Bounds on the spin states of ions of spin 1/2 and 1 joined by two ligands at 105°

The cluster has seven orbitals and 11 electrons, with model parameters in eV:
- ion A: orbital d₁ at ε = −2; U = 4
- ligands L and M: orbitals x and y at ε = −6; U = 3, J = 0.6
- ion B: orbitals d₁ and d₂ at ε = −4.8; U = 4, J = 0.6
Each atom has Σ εᵢnᵢ + U Σ nᵢ↑nᵢ↓, plus Kanamori's (U − 5J/2)nᵢnⱼ − 2J Sᵢ·Sⱼ + J(c†ᵢ↑c†ᵢ↓cⱼ↓cⱼ↑ + h.c.) for each pair of its orbitals. The hopping −t Σσ (c†ᵢσ cⱼσ + h.c.) has t = 1.19 for A(d₁)–L(x) and A(d₁)–M(x); t = −1.19 for B(d₁)–L(x) and B(d₁)–M(x); t = 0.91 for A(d₁)–L(y), B(d₁)–L(y), A(d₁)–M(y) and B(d₁)–M(y).

E(S) is this finite model's lowest energy with total spin S, measured from −33.4 eV, the rounded minimum without hopping. Which spin is lowest, and how much of the Hilbert space does a proof need?

Bounds are rounded outwards (lower ones down, upper ones up, after a tiny safety margin that can shift even round values). Unless stated otherwise, differences and percentages come from the printed numbers.

Write n(s) for an atom with n electrons and spin s. The atomic multiplets used below are
- A: 0(0) at 0; 1(1/2) at −2; 2(0) at 0
- L and M: 2(1) at −10.8; 2(0) at −9.6 and −8.4; 3(1/2) at −12; 4(0) at −12
- B: 2(1) at −7.4; 2(0) at −6.2 and −5; 3(1/2) at −5.4; 4(0) at −1.2

Sort the states of spin S into classes by the multiplet on each atom, merging classes that differ by a symmetry of the bond pattern. If a state's parts have lengths xₖ, then ⟨H⟩ ≥ Σ fₖxₖ² − 2Σ τₖₗxₖxₗ, where fₖ is class k's atomic energy and τₖₗ, for l < k, is the norm of the hopping between two classes. So this comparison matrix's lowest eigenvalue bounds E(S) from below. H also conserves the parity of the electron count in each of {A(d₁), L(x), L(y), M(x), M(y), B(d₁)} and B(d₂), so each parity sector can have its own matrix, and E(S) is at least the least of their bounds. Numerically a lowest state lies in (odd, even) for S = 1/2 and (even, odd) for S = 3/2. There the matrix has 20 classes for S = 1/2 and five classes for S = 3/2, of which the table lists the main ones.

class | A L M B | f | τ to earlier rows, S = 1/2 | τ to earlier rows, S = 3/2 | x² at the bound, S = 1/2 | true weight
1 | 1(1/2) 4(0) 4(0) 2(1) | 0 | no such state | – | – | –
2 | 1(1/2) 4(0) 4(0) 2(0) | 1.2 | – | no such state | 0.105 | 0.206
3 | 1(1/2) 4(0) 3(1/2) 3(1/2) | 2 | 2.12 to 2 | 2.12 to 1 | 0.409 | 0.390
4 | 2(0) 4(0) 3(1/2) 2(1) | 2 | no such state | 2.12 to 1 | – | –
5 | 1(1/2) 4(0) 4(0) 2(0) | 2.4 | 2.12 to 3 | no such state | 0.064 | 0.101
6 | 2(0) 4(0) 3(1/2) 2(0) | 3.2 | 2.12 to 2 | no such state | 0.053 | 0.076
7 | 0(0) 4(0) 4(0) 3(1/2) | 4 | 3.00 to 3 | no such state | 0.065 | 0.011
8 | 2(0) 3(1/2) 3(1/2) 3(1/2) | 4 | 2.12 to 3, 1.83 to 6 | 2.12 to 3, 2.12 to 4 | 0.093 | 0.075
9 | 2(0) 4(0) 3(1/2) 2(0) | 4.4 | 2.12 to 5, 1.83 to 8 | no such state | 0.033 | 0.036
10 | 2(0) 4(0) 2(1) 3(1/2) | 5.2 | 1.50 to 3, 1.30 to 6, 1.30 to 9 | 1.50 to 3, 1.50 to 4 | 0.032 | 0.036
11 | 1(1/2) 3(1/2) 3(1/2) 4(0) | 6.2 | 2.12 to 3 | no such state | 0.040 | 0.028
12 | 2(0) 4(0) 2(0) 3(1/2) | 6.4 | 1.50 to 3, 0.749 to 6, 0.749 to 9 | no such state | 0.018 | 0.011
13 | 1(1/2) 4(0) 2(1) 4(0) | 7.4 | 1.50 to 3 | no such state | 0.014 | 0.001
14 | 2(0) 4(0) 2(0) 3(1/2) | 7.6 | 1.50 to 3, 0.749 to 6, 0.749 to 9 | no such state | 0.014 | 0.001
the rest | … | … | … | … | 0.060 | 0.028

With their entries unrounded, the whole matrices' lowest eigenvalues are at least −4.491 and −2.922. Next, keep all states below a cut in f. Alone they give an upper bound. Keeping their coupling to the rest, whose own block is replaced by floors from its comparison matrix, gives a lower bound. For S = 1/2 the cuts keep 1, 24, 60 and 96 of 112 states. The last row is a verified diagonalization, and the others took 0.2 s in all.

method | E(1/2) | E(3/2)
classes by charge alone | ≥ −4.870 | ≥ −3.220
classes by multiplet | ≥ −5.388 | ≥ −3.220
classes by multiplet and parity | ≥ −4.491 | ≥ −2.922
cut at 1 eV | [−4.491, 0.001] | [−2.922, 0.001]
cut at 3 eV | [−4.253, −2.158] | [−2.618, −2.158]
cut at 6 eV | [−3.120, −2.535] | [−2.618, −2.617]
cut at 10 eV | [−2.918, −2.835] | [−2.618, −2.617]
all states | [−2.9173, −2.9172] | [−2.6178, −2.6177]

For S = 1/2 the multiplet bound in the sector shown misses the last row's upper end by 1.5738 eV, or 54% of |E(1/2)|, which measures the gain from hopping. Making the true state's couplings between classes all negative accounts for 0.1% of the unrounded slack; that part is interference around loops of classes. Finer classes needn't help: for S = 1/2, splitting the charge classes by multiplet lowers the bound. The ground state is a doublet, and the quartet is 299.4 to 299.6 meV higher. Given its upper bound, the rows down to the cut at 3 eV already exclude the other spin shown.

With every hopping scaled, the bound by multiplet and parity and a numerical eigenvector give these brackets.

factor | E(1/2) | E(3/2) | width/|E(1/2)|
0.25 | [−0.303, −0.262] | [−0.2690, −0.2608] | 16%
0.5 | [−1.289, −0.908] | [−0.964, −0.895] | 42%
1.5 | [−8.522, −5.845] | [−5.129, −4.551] | 46%
2 | [−12.687, −8.900] | [−7.414, −6.559] | 43%